Free energy of the spin-½ Ising antiferromagnet in a tilted field on the bilayer Lieb lattice at T = 3

The infinite bilayer Lieb lattice has sites A to F in each cell (x,y). The bonds are A–B, A–C, A–C(−1,0), A–E, A–E(0,−1), B–D, B–D(−1,0), B–F, B–F(0,−1), C–D, E–F and their translates, where a bare letter means cell 0. Each site has Pauli matrices X, Y, Z, and H is the sum of ZᵢZⱼ over bonds and −2 Xᵢ − Zᵢ over sites. Bound f = −T ln tr e^(−H/T) per site.

Bounds are rounded outwards (lower ones down, upper ones up). Gaps and their scale Δ come from the printed numbers, and Δ is rounded up.

Cover the lattice with copies of a tile of N sites. The product of their Gibbs states gives Nf ≤ −T ln tr e^(−H_tile/T) + ⟨cut bonds⟩ (Gibbs–Bogoliubov). For a lower bound, put bonds related by H's symmetries in one class, and divide each coupling in the tile by the share of its class that the tiles keep. H is then the mean of that tiling's symmetric images, and as f is concave in H, Nf is at least the scaled tile's free energy.

The tile 1 = A, 2 = B, 3 = C, 4 = D, 5 = E, 6 = F has the trace e^(4.52) + e^(3.92) + e^(3.30) + e^(3.10) + e^(2.88) + … ≈ 353.1, and the cut bonds add 0.080, so f ≤ −2.9200. Scaling 1–3, 2–4, 1–5, 2–6 by 2 makes the trace e^(5.06) + e^(4.81) + e^(3.84) + e^(3.50) + e^(3.47) + … ≈ 572.3, so f ≥ −3.1749.

Now order the sites by y, then x, then letter. Give each a shield, a few earlier sites, and let h be its bonds to earlier sites plus its field. By strong subadditivity, f is at least the mean over sites of ⟨h⟩ − T[S(site and shield) − S(shield)]. Each term alone is at least −T ln λmax(R), where R is e^(−h/T) traced over the site.
A has the earlier neighbours C(−1,0), E(0,−1), and R has eigenvalues 2.582 (×3), 3.627. Its shield then grows by D(−1,0).
B has the earlier neighbours A, D(−1,0), F(0,−1), and R has eigenvalues 2.461 (×3), 2.957 (×4), 4.665.
C has the earlier neighbour A, and R has eigenvalues 2.461, 2.957. Its shield then grows by E(1,−1), B.
D has the earlier neighbours C, B, and R has eigenvalues 2.582 (×3), 3.627. Its shield then grows by F(1,−1).
E has the earlier neighbour A, and R has eigenvalues 2.461, 2.957. Its shield then grows by B, E(−1,0).
F has the earlier neighbours E, B, and R has eigenvalues 2.582 (×3), 3.627. Its shield then grows by F(−1,0).
So −(1/2) ln(3.627 × 4.665 × 2.957 × 3.627 × 2.957 × 3.627) gives f ≥ −3.79. The Markov entropy decomposition instead minimizes that mean over density matrices that agree wherever their images under H's symmetries overlap, with shields grown to k sites. Its gap to the best tiling's f ≤ −2.9200 is given relative to Δ = 0.961, the most that the best lower bound lets f lie below −T ln 2.
k | unknown averages | f ≥ | gap/Δ | time
1 | 102 | −3.1475 | 24% | 0.3 s
2 | 121 | −3.0515 | 14% | 0.2 s
3 | 469 | −3.0398 | 12% | 0.9 s

These are some uncertified averages in the density matrices that attain those bounds.
average | k = 1 | k = 2 | k = 3
⟨ZZ⟩ on A, B | −0.423 | −0.427 | −0.395
⟨ZZ⟩ on A, C | −0.400 | −0.333 | −0.317
⟨ZZ⟩ on C, D | −0.383 | −0.290 | −0.268
⟨X⟩ on A | 0.457 | 0.485 | 0.486
⟨Z⟩ on A | 0.070 | 0.043 | 0.047
⟨X⟩ on C | 0.490 | 0.520 | 0.522
⟨Z⟩ on C | 0.128 | 0.154 | 0.156
⟨ZZ⟩ on C(−1,0), E(0,−1) | 0.772 | 0.331 | 0.319
⟨ZZ⟩ on A, D(−1,0) | 0.777 | 0.362 | 0.263

With translations as the only lattice symmetry, k = 2 gives −3.1318. For comparison, the high-temperature series −T ln 2 − (41/12)T⁻¹ + (11/6)T⁻² − (95/72)T⁻³ is no bound. It is set beside the bounds on f here.
T | k = 2 ≥ | tiles ≤ | series
12 | −8.593 | −8.562 | −8.591
6 | −4.690 | −4.625 | −4.684
3 | −3.052 | −2.920 | −3.063
3/2 | −2.576 | −2.364 | −2.894
3/4 | −2.508 | −2.254 | −4.944